Order of two Bloch levels at X in a square lattice with plane group p4mm

A particle in the infinite continuum has H = −∇² + V, with

V = −2.5 C₁ − C₂ − 0.5 C₃
C₁ = cos x cos y
C₂ = cos 2x + cos 2y
C₃ = cos 3x + cos 3y

Lengths are in units of a/2π and energies of (2πħ/a)²/2m, for a square of side a. Reciprocal vectors G = (h, j) have integer entries, and |G|² = h² + j².

At Bloch vector k = (1/2, 0), sector A is even under (x, y) → (x, −y), and odd under (−x, y). Sector B is even under (−x, y) and (−x, −y). Bound their lowest levels, E_A and E_B, and Δ = E_B − E_A.

Bounds are rounded outwards (lower ones down, upper ones up). Percentages, and bounds on Δ for this V, come from the printed numbers.

Term by term, V ≥ v = −(2.5×1 + 1×2 + 0.5×2) = −5.5.

Sector A has symmetrized waves of kinetic energy 0.25, 1.25, 2.25, …, of which twelve are needed.

function | kinetic energy t | mean square
f₁ = sin(x/2) | 0.25 | 1/2
f₂ = sin(x/2) cos y | 1.25 | 1/4
f₃ = sin(3x/2) | 2.25 | 1/2
f₄ = sin(3x/2) cos y | 3.25 | 1/4
f₅ = sin(x/2) cos 2y | 4.25 | 1/4
f₆ = sin(5x/2) | 6.25 | 1/2
f₇ = sin(3x/2) cos 2y | 6.25 | 1/4
f₈ = sin(5x/2) cos y | 7.25 | 1/4
f₉ = sin(x/2) cos 3y | 9.25 | 1/4
f₁₀ = sin(7x/2) | 12.25 | 1/2
f₁₁ = sin(7x/2) cos y | 13.25 | 1/4
f₁₂ = sin(x/2) cos 4y | 16.25 | 1/4

C₁f₁ = −(1/2) f₂ + (1/2) f₄
C₂f₁ = −(1/2) f₃ + f₅ + (1/2) f₆
C₃f₁ = −(1/2) f₆ + f₉ + (1/2) f₁₀
Vf₁ = 1.25 f₂ + 0.5 f₃ − 1.25 f₄ − f₅ − 0.25 f₆ − 0.5 f₉ − 0.25 f₁₀
C₁f₂ = −(1/4) f₁ + (1/4) f₃ − (1/4) f₅ + (1/4) f₇
C₂f₂ = (1/2) f₂ − (1/2) f₄ + (1/2) f₈ + (1/2) f₉
C₃f₂ = (1/2) f₅ − (1/2) f₈ + (1/2) f₁₁ + (1/2) f₁₂
Vf₂ = 0.625 f₁ − 0.5 f₂ − 0.625 f₃ + 0.5 f₄ + 0.375 f₅ − 0.625 f₇ − 0.25 f₈ − 0.5 f₉ − 0.25 f₁₁ − 0.25 f₁₂

So f₁ has energy θ = 0.25, and squared couplings (after normalization) w₂ = 1.25²/2 = 0.78125, w₃ = 0.5² = 0.25, w₄ = 1.25²/2 = 0.78125, w₅ = 1²/2 = 0.5, w₆ = 0.25² = 0.0625, w₉ = 0.5²/2 = 0.125 and w₁₀ = 0.25² = 0.0625. Orthogonal to f₁ and f₂, H ≥ t + v ≥ 2.25 − 5.5 = −3.25. So E = −3.67 is a lower bound if the Schur complement of H − E on f₁ and f₂ is nonnegative. Each other function lowers that by at most the product of its couplings over t + v − E, which leaves 1/2 × [[a, b], [b, c]], with
a = 3.92 − 0.25/0.42 − 0.78125/1.42 − 0.5/2.42 − 0.0625/4.42 − 0.125/7.42 − 0.0625/10.42 ≥ 2.53
c = 2.21 − 0.390625/0.42 − 0.125/1.42 − 0.0703125/2.42 − 0.1953125/4.42 − 0.03125/5.42 − 0.125/7.42 − 0.03125/11.42 − 0.03125/14.42 ≥ 1.091
|b| = |0.625 + 0.3125/0.42 + 0.3125/1.42 + 0.1875/2.42 − 0.125/7.42| ≤ 1.65
As a > 0 and ac ≥ b², E_A ≥ −3.67. From above, f₁ + u f₂ has energy (0.25 + 1.25 u + 0.375 u²)/(1 + 0.5 u²), and u = −1.1 gives E_A ≤ −0.41.

Sector B starts at t = 0.25, 1.25, 2.25, …, of which twelve are needed.

function | t | mean square
g₁ = cos(x/2) | 0.25 | 1/2
g₂ = cos(x/2) cos y | 1.25 | 1/4
g₃ = cos(3x/2) | 2.25 | 1/2
g₄ = cos(3x/2) cos y | 3.25 | 1/4
g₅ = cos(x/2) cos 2y | 4.25 | 1/4
g₆ = cos(5x/2) | 6.25 | 1/2
g₇ = cos(3x/2) cos 2y | 6.25 | 1/4
g₈ = cos(5x/2) cos y | 7.25 | 1/4
g₉ = cos(x/2) cos 3y | 9.25 | 1/4
g₁₀ = cos(7x/2) | 12.25 | 1/2
g₁₁ = cos(7x/2) cos y | 13.25 | 1/4
g₁₂ = cos(x/2) cos 4y | 16.25 | 1/4

C₁g₁ = (1/2) g₂ + (1/2) g₄
C₂g₁ = (1/2) g₃ + g₅ + (1/2) g₆
C₃g₁ = (1/2) g₆ + g₉ + (1/2) g₁₀
Vg₁ = −1.25 g₂ − 0.5 g₃ − 1.25 g₄ − g₅ − 0.75 g₆ − 0.5 g₉ − 0.25 g₁₀
C₁g₂ = (1/4) g₁ + (1/4) g₃ + (1/4) g₅ + (1/4) g₇
C₂g₂ = (1/2) g₂ + (1/2) g₄ + (1/2) g₈ + (1/2) g₉
C₃g₂ = (1/2) g₅ + (1/2) g₈ + (1/2) g₁₁ + (1/2) g₁₂
Vg₂ = −0.625 g₁ − 0.5 g₂ − 0.625 g₃ − 0.5 g₄ − 0.875 g₅ − 0.625 g₇ − 0.75 g₈ − 0.5 g₉ − 0.25 g₁₁ − 0.25 g₁₂

Here θ = 0.25, and w₂ = 1.25²/2 = 0.78125, w₃ = 0.5² = 0.25, w₄ = 1.25²/2 = 0.78125, w₅ = 1²/2 = 0.5, w₆ = 0.75² = 0.5625, w₉ = 0.5²/2 = 0.125 and w₁₀ = 0.25² = 0.0625. Keeping g₁ and g₂, with E = −3.74 below 2.25 − 5.5:
a = 3.99 − 0.25/0.49 − 0.78125/1.49 − 0.5/2.49 − 0.5625/4.49 − 0.125/7.49 − 0.0625/10.49 ≥ 2.606
c = 2.245 − 0.390625/0.49 − 0.125/1.49 − 0.3828125/2.49 − 0.1953125/4.49 − 0.28125/5.49 − 0.125/7.49 − 0.03125/11.49 − 0.03125/14.49 ≥ 1.093
|b| = |−0.625 − 0.3125/0.49 − 0.3125/1.49 − 0.4375/2.49 − 0.125/7.49| ≤ 1.665
As a > 0 and ac ≥ b², E_B ≥ −3.74. From above, g₁ + u g₂ has energy (0.25 − 1.25 u + 0.375 u²)/(1 + 0.5 u²), and u = 1.1 gives E_B ≤ −0.41.

So far −3.33 ≤ Δ ≤ 3.26, which leaves the order open. Now let P project on a sector's n functions of least kinetic energy, listed above or not. Ritz's upper bound ignores the rest. Schur's lower bound keeps the couplings to them, but lowers V to −5.5 among them. Aronszajn's lowers W = V + 5.5 ≥ 0 to WP(PWP)⁻¹PW, and also bounds the second level, which Temple's inequality needs.

sector | n | Ritz (upper) | Schur | Aronszajn | Temple | (upper − best lower)/splitting | time
A | 1 | 0.25 | −4.45 | −4.29 | no bound | 1101% | 2 ms
A | 3 | −0.69 | −2.84 | −2.58 | no bound | 458% | 2 ms
A | 7 | −1.142 | −1.228 | −1.219 | −1.300 | 19% | 2 ms
A | 16 | −1.17573 | −1.17600 | −1.17599 | −1.17788 | 0.063% | 2 ms
A | 37 | −1.17593770 | −1.17593786 | −1.17593785 | −1.17594040 | 3.6×10⁻⁵% | 3 ms
B | 1 | 0.25 | −4.46 | −4.29 | no bound | 1101% | 2 ms
B | 3 | −0.74 | −2.99 | −2.64 | no bound | 461% | 2 ms
B | 7 | −1.40 | −1.76 | −1.69 | −2.26 | 70% | 2 ms
B | 16 | −1.5827 | −1.5900 | −1.5895 | −1.6303 | 1.6% | 2 ms
B | 37 | −1.5884073 | −1.5884149 | −1.5884147 | −1.5885329 | 0.0018% | 3 ms

Hence −0.41247700 ≤ Δ ≤ −0.41246945, and B is lower. Among all the levels at this k (uncertified), E_A is band 2 and E_B is band 1.

First-order perturbation theory gives Δ = 0, missing the splitting. Second order gives 0.25 − 0.78125/1 − 0.25/2 − 0.78125/3 − 0.5/4 − 0.0625/6 − 0.125/9 − 0.0625/12 ≈ −1.071 for A, which is provably too high, by about 25% of |Δ|. For B it gives 0.25 − 0.78125/1 − 0.25/2 − 0.78125/3 − 0.5/4 − 0.5625/6 − 0.125/9 − 0.0625/12 ≈ −1.155, which is provably too high, by about 105% of |Δ|.

With λV in place of V, the two unrounded second-order sums predict Δ ≈ −0.08333 λ².

λ | predicted | certified Δ
−1 | −0.0833 | [0.00171, 0.00172]
0.25 | −0.00521 | [−0.0137, −0.0136]
0.5 | −0.0208 | [−0.0881, −0.0880]
1 | −0.0833 | [−0.413, −0.412]
2 | −0.333 | [−1.41, −1.40]
4 | −1.33 | [−3.93, −3.92]